Delsarte–Yudin and Cohn–Woo three-point bounds for 26 particles on the sphere S³ with the long-range repulsion −√r

N = 26 classical particles lie on the unit sphere in ℝ⁴, and r is the chord between two. The energy E sums −√r over all 325 pairs, and E₀ is its minimum.

Bounds are rounded outwards (lower ones down, upper ones up). The percentages that pairs and triples leave or close come from the printed bounds, and shares of the slack are rounded so that they add up.

With t = x·y = 1 − r²/2, a pair has f(t) = −(2 − 2t)^(1/4). The zonal polynomials of S³ are P₁ = t, P₂ = (4t² − 1)/3, P₃ = 2t³ − t, P₄ = (16t⁴ − 12t² + 1)/5, P₅ = (16t⁵ − 16t³ + 3t)/3, P₆ = (64t⁶ − 80t⁴ + 24t² − 1)/7, … By the addition theorem, each structure factor S_k = 1 + (1/13) Σ_pairs P_k(t) is a sum of squares. For h = Σ c_k P_k,
E = 338 c₀ − 13 h(1) + Σ_pairs (f − h) + 13 Σ_(k≥1) c_k S_k,
so E₀ ≥ 338 c₀ − 13 h(1) if h ≤ f and c₁, c₂, … ≥ 0.

Where should h touch f? The uniform moments are ⟨t^j⟩ = 0, 1/4, 0, 1/8, 0, 5/64, … If S₁ to S_m vanished, a particle's 25 partners would have Σ t^j = 26⟨t^j⟩ − 1 = −1, 11/2, −1, 9/4, −1, 33/32, … up to j = m. Rule m, the Gauss or Radau quadrature for these sums, puts w partners at each root t of a polynomial. As f's derivatives are nonnegative, its Hermite interpolant there is an h ≤ f. Each has c_k ≥ 0, and proves E₀ ≥ 13 Σ w f. The last column is the rule's own 1 + Σ w P_(m+1)(t), which no real configuration can make negative. All entries are calculated from the unrounded t and w.
m | polynomial | t (w) | f(t) | lower bound | S_(m+1)
1 | 25t + 1 | −1/25 (25) | −1.201 | −390.31 | −7.3
2 | (t + 1)(16t − 3) | −1 (4.79), 3/16 (20.21) | −1.414, −1.129 | −384.70 | −7.3
3 | 14t² + 2t − 3 | −0.540 (11.66), 0.397 (13.34) | −1.325, −1.048 | −382.543 | −3.0
4 | (t + 1)(18t² − 2t − 3) | −1 (1.53), −0.356 (12.68), 0.468 (10.8) | −1.414, −1.283, −1.016 | −382.155 | −1.9
5 | 12t³ + 6t² − 4t − 1 | −0.789 (4.23), −0.211 (11.32), 1/2 (9.45) | −1.375, −1.248, −1.000 | −382.0574 | 1.2
At m = 6, the rule has a root outside (−1, 1). Rule 5 has S₇ = 4.3, S₈ = 0.32, S₉ = −1.2, S₁₀ = 1.4, S₁₁ = 0.96. Imposing S_k ≥ 0 up to k = 20 gives −382.0498.

For an explicit h of degree 5, round the nodes to −0.8, −0.8, −0.2, −0.2, 0.5, 0.5 (doubled where h is tangent). Calculated unrounded and shown to 6 decimals, f's divided differences are
order 0: −1.377449, −1.377449, −1.244666, −1.244666, −1, −1
order 1: 0.191312, 0.221306, 0.259305, 0.349523, 0.5
order 2: 0.049989, 0.063333, 0.128882, 0.214967
order 3: 0.022241, 0.050422, 0.122979
order 4: 0.021678, 0.055813
order 5: 0.026258
h = −1.377449 + 0.191312(t + 0.8) + 0.049989(t + 0.8)² + 0.022241(t + 0.8)²(t + 0.2) + 0.021678(t + 0.8)²(t + 0.2)² + 0.026258(t + 0.8)²(t + 0.2)²(t − 0.5)
= −1.189341 + 0.296053t + 0.109709t² + 0.073999t³ + 0.061065t⁴ + 0.026258t⁵
= −1.154281 + 0.341258 P₁ + 0.116631 P₂ + 0.050129 P₃ + 0.019083 P₄ + 0.004923 P₅.
Here f − h = (t + 0.8)²(t + 0.2)²(t − 0.5)² f⁽⁶⁾(ξ)/720 ≥ 0, h(1) = −0.622257 and E₀ ≥ −382.058.

Could real particles follow rule 5? Call its shells A, B, C. The polynomials ℓ_a = Σ ℓ_ak P_k that are 1 on shell a and 0 on the others are 0.194 − 0.388 P₁ + 1.008 P₂, 0.3515 − 0.7029 P₁ − 1.8262 P₂, 0.4545 + 1.0909 P₁ + 0.8182 P₂. Sums of their products would be uniform averages, so a pair in shell c, at t, would carry 26 Σ ℓ_ak ℓ_bk P_k(t)/n_k − ℓ_a(1)δ_bc − ℓ_b(1)δ_ac triangles with the other sides a and b, where n_k = 1, 4, 9 counts harmonics. The table uses the unrounded t and ℓ, and takes each triangle on one of its sides.
ab on c | Gram determinant | count
AA on A | −1.847 | 0.035
AB on A | −0.552 | −0.086
AC on A | 0.128 | 3.281
BB on A | 0.218 | 5.458
BC on A | 0.25 | 5.944
CC on A | −0.516 | 0.23
BB on B | 0.847 | 4.25
BC on B | 0.705 | 4.025
CC on B | 0.35 | 3.208
CC on C | 0.5 | 4.512
The count is negative for AB on A. The count is positive, although a negative determinant forbids the triangle, for AA on A and CC on A.

For three distinct particles x, y, z let u = x·y, v = x·z, p = y·z − uv and q = (1 − u²)(1 − v²). The zonal polynomials of the azimuths about x become Q₀ = 1, Q₁ = p, Q₂ = (3p² − q)/2, Q₃ = (5p³ − 3pq)/2, Q₄ = (35p⁴ − 30p²q + 3q²)/8, Q₅ = (63p⁵ − 70p³q + 15pq²)/8, … Averaged over triples, M_k[i, j] = 24⟨u^i v^j Q_k⟩ + ⟨u^(i+j) (1 − u²)^k⟩ is positive semidefinite, by the same addition theorem, and the Gram determinant requires q ≥ p². A semidefinite program adds this up to total degree D, and interval arithmetic verifies its bound.
D | moments | nearest shells t (w) with w > 0.06, uncertified | lower bound | seconds
10 | 66 | −0.82 (3.4), −0.38 (5.4), −0.11 (7), 0.5 (7.5), 0.51 (1.7) | −382.0497 | 0.3
12 | 101 | …, −0.4 (4.6), −0.15 (7.4), 0.12 (0.6), 0.5 (7.7), 0.55 (1.4) | −382.0470 | 0.8
14 | 146 | …, −0.59 (1.7), −0.31 (5.7), −0.1 (5.4), 0.41 (2), 0.52 (7.3) | −382.0431 | 2.2
16 | 203 | …, −0.38 (3.1), −0.23 (5.7), −0.01 (2.9), 0.45 (4), 0.54 (5.2) | −382.0390 | 14

The best of 1000 numerical descents has, numerically, 7 kinds of site, with t from −0.905 to 0.623. Its verified energy gives −382.0390 ≤ E₀ ≤ −382.0189. Random positions average −373.951, so the correlation energy (the amount that the upper bound saves) is 8.068. Pairs alone leave 0.38% of the correlation energy. Triples close 0.3% of that at D = 10, 9.1% at D = 12, 21.7% at D = 14 and 35.0% at D = 16, leaving 0.25%.

At D = 14 the gain over pairs (uncertified) falls to 86% without M₀, 2% without M₁, 29% without M₂, 54% without M₃ and 88% without M₅. It stays above 95% without any one of q ≥ p² and M₄. These tests don't cover the other constraints. At D = 16, S₁ to S₉ are 0, 0, 0, 0.0024, 0.00011, 1.8, 3.2, 0.38, 0.18 in the relaxed optimum (where 0 means under 10⁻⁴) and 1.1×10⁻⁹, 0.00028, 0.0032, 0.018, 0.0053, 2.1, 2.7, 0.41, 0.32 in the trial. On the trial, the certificate's slack comes from penalized triangles (25%), M₃ (22%), M₄ (16%), M₅ (11%), M₂ (11%), M₁ (6%) and smaller terms (9%). No pair's slack can exceed the gap, so interval bounds on it show that a ground state has every r ≥ 0.3.